Gap of a frustration-free condensate with 3 modes

N bosons with annihilators a, b, c have the Hamiltonian H/N, where H = B₁†B₁ + B₂†B₂ + B₃†B₃ + B₄†B₄ + B₅†B₅ and
B₁ = a² − ac
B₂ = a² − bc
B₃ = ab − ac
B₄ = ac − b²
B₅ = ac − c²
Bound the least nonzero level Δ as N → ∞.

All bounds are rounded outwards (lower ones down, upper ones up). The percentage width comes from the printed bounds.

H is a sum of positive terms hᵢⱼ, one for each pair of particles. On monomials in the creation operators it acts by differentiation, and is an integer matrix. Two particles: H = [[4,0,−1,0,−1,0], [0,1,−1,0,0,0], [−2,−1,4,−2,0,−2], [0,0,−1,2,0,0], [−2,0,0,0,1,0], [0,0,−1,0,0,2]] on a²,ab,ac,b²,bc,c². So a pair term has norm at most 6.225.

Upper bounds. A condensate φ on which every B vanishes has zero energy. Move one boson to an eigenvector of the weighted sum of ∇B∇Bᵀ/|φ|². That state is an eigenstate of H/N up to an error of order 1/√N, so each nonzero eigenvalue x is at least Δ. For example, by amplitudes a:b:c,
1:1:1 has [[7,−4,−3], [−4,6,−2], [−3,−2,5]]/3, x(3x² − 18x + 26) = 0, so Δ ≤ (9 − √3)/3 ≤ 2.42265.

Lower bounds. H² sums products of pair terms that coincide (≥ 0), share one particle (T) or are disjoint (R ≥ 0). If T + tR ≥ κH for n particles and some fixed t, averaging over the n-subsets of N particles gives T + tR(n − 3)/(N − 3) ≥ κH(N − 2)/(n − 2). For large N the left side is at most H², so Δ ≥ κ/(n − 2). For n = 3, κ is the least generalized eigenvalue away from the zero mode. On the class of connected states on which H acts:
a³,a²b,a²c,ab²,abc,ac²,b³,b²c,bc²,c³: H = [[12,0,−2,0,−1,0,0,0,0,0], [0,6,−2,0,−1,0,0,−2,0,0], [−6,−2,12,−2,0,−4,0,0,−2,0], [0,0,−2,4,−1,0,0,0,0,0], [−6,−2,0,−2,6,−2,−6,0,−2,0], [0,0,−4,0,−1,10,0,−2,0,−6], [0,0,0,0,−1,0,6,0,0,0], [0,−2,0,0,0,−2,0,4,0,0], [0,0,−2,0,−1,0,0,0,4,0], [0,0,0,0,0,−2,0,0,0,6]], T = [[102,4,−32,4,−13,8,6,0,6,0], [12,22,−26,2,−4,12,0,−10,4,0], [−96,−26,118,−20,13,−60,0,10,−22,18], [12,2,−20,12,−5,8,0,0,4,0], [−78,−8,26,−10,28,−22,−36,2,−8,6], [24,12,−60,8,−11,82,6,−16,6,−60], [6,0,0,0,−6,2,24,0,0,0], [0,−10,10,0,1,−16,0,12,0,6], [18,4,−22,4,−4,6,0,0,10,0], [0,0,6,0,1,−20,0,2,0,30]], κ = 1.322
So Δ ≥ 1.32.

Lower bounds on Δ as n grows. Knabe's version uses only the n-particle gap ε and the pair term's norm, and the other columns are κ/(n − 2):
n | largest matrix | gap ε of H ≥ | Knabe (ε − 6.225)/(n − 2) | t = 0 | t = 1 | t = 100 | seconds
3 | 10 | 2.596 | none | 1.32 | 1.32 | 1.32 | 0.02
4 | 15 | 5.97 | none | 1.61 | 1.87 | 2.399 | 0.02
5 | 21 | 8.928 | 0.901 | 1.76 | 2.01 | 2.411 | 0.03
7 | 36 | 13.79 | 1.513 | 1.89 | 2.14 | 2.4172 | 0.03
10 | 66 | 21.06 | 1.85 | 1.95 | 2.23 | 2.4196 | 0.04
15 | 136 | 33.19 | 2.07 | 2.00 | 2.29 | 2.4208 | 0.08
25 | 351 | 57.42 | 2.22 | 2.04 | 2.350 | 2.42166 | 0.7

So 2.42166 ≤ Δ ≤ 2.42265, a width of 0.041% of the upper bound. A worst state (uncertified) at n = 25, t = 100 has mean composition 32:33:35%, against 33:33:33% (100% in all before rounding) for the best condensate above.